A particle in a convex hexagon

The vertices are A(1, 0), B(6, 0), C(7, 2), D(5, 3), E(2, 3) and F(0, 1). Bound the lowest eigenvalue λ of the continuum −∇² with hard walls.

Bounds are rounded outwards (lower ones down, upper ones up), and mean energies are rounded up. Gaps and errors come from the printed bounds.

Each side has a linear function d that vanishes on it, and a point's distance from it is d/|∇d|.

side | function | length | value at (7/2, 3/2) | length/distance
AB | d₁ = y | 5 | 3/2 | 10/3
BC | d₂ = y + 12 − 2x | √5 | 13/2 | 10/13
CD | d₃ = 11 − x − 2y | √5 | 9/2 | 10/9
DE | d₄ = 3 − y | 3 | 3/2 | 2
EF | d₅ = x + 1 − y | 2√2 | 3 | 4/3
FA | d₆ = x + y − 1 | √2 | 4 | 1/2

The area is S = 16.5, the perimeter P = 16.715, and the last column adds up to Q = 9.0470. As d₁ + d₄ = 3, the inradius is R ≤ 3/(1 + 1) ≤ 1.500. With j = 2.4048255… the first zero of J₀, the classical inequalities for convex regions give:

name | inequality | bound
Hersch | λ ≥ (π/2R)² | 1.096
Makai | λ ≥ (πP/4S)² | 0.6330
Faber–Krahn | λ ≥ πj²/S | 1.101
Pólya–Szegő | λ ≤ j²Q/2S | 1.586
Pólya | λ ≤ (πP/2S)² | 2.533

Next, |∇ψ|² = (∂yψ)² + (∂xψ)². The longest chords in these directions are 3×(0, 1) (between E and (2, 0)) and (13/2)×(1, 0) (between F and (13/2, 1)). On a chord t×v, the squared derivative along v costs at least π²/t², so λ ≥ π²(1/9 + 4/169) ≥ 1.330.

Barta's bound is the infimum of −∇²φ/φ for a positive φ. With φ = d₁^0.8 d₂^0.5 d₃^0.3 d₄^0.7 d₅^0.4 d₆^0.3 that ratio is

0.16/d₁² + 1.25/d₂² + 1.05/d₃² + 0.21/d₄² + 0.48/d₅² + 0.42/d₆² − 0.8/(d₁d₂) + 0.96/(d₁d₃) + 1.12/(d₁d₄) + 0.64/(d₁d₅) − 0.48/(d₁d₆) + 0.7/(d₂d₄) + 1.2/(d₂d₅) + 0.3/(d₂d₆) − 0.84/(d₃d₄) − 0.24/(d₃d₅) + 0.54/(d₃d₆) − 0.56/(d₄d₅) + 0.42/(d₄d₆).

Exact Bernstein coefficients on 17 triangles show it to be at least 0.919. At (3.6, 1.6), where d = (1.6, 6.4, 4.2, 1.4, 3, 4.2), it is 0.9221. This bound is below Faber–Krahn's.

Crouzeix–Raviart elements prove λ₂ ≥ 2.39, so Temple's bound is mean − variance/(2.39 − mean). The trial states are d₁d₂d₃d₄d₅d₆ times a polynomial. The mean energy and variance below belong to the polynomial that is best for Temple, and Rayleigh's upper bound has its own.

degree | terms | mean | variance | Temple | Rayleigh | gap/Rayleigh | time
0 | 1 | 1.584 | 0.851 | 0.528 | 1.584 | 67% | 7 ms
1 | 3 | 1.519 | 0.722 | 0.690 | 1.493 | 54% | 8 ms
2 | 6 | 1.489 | 0.655 | 0.762 | 1.463 | 48% | 10 ms
4 | 15 | 1.497 | 0.403 | 1.045 | 1.447 | 28% | 20 ms
6 | 28 | 1.506 | 0.3125 | 1.152 | 1.444 | 20% | 30 ms
8 | 45 | 1.5101 | 0.268 | 1.205 | 1.4418 | 16% | 50 ms

Lehmann–Goerisch with 581 quintic finite-element functions gives 1.440651 ≤ λ ≤ 1.440655. Measured from the latter, Temple's error at degree 8 is about 210 times Rayleigh's. At D, with 153.4°, ψ grows as r^1.17, but these polynomials as r².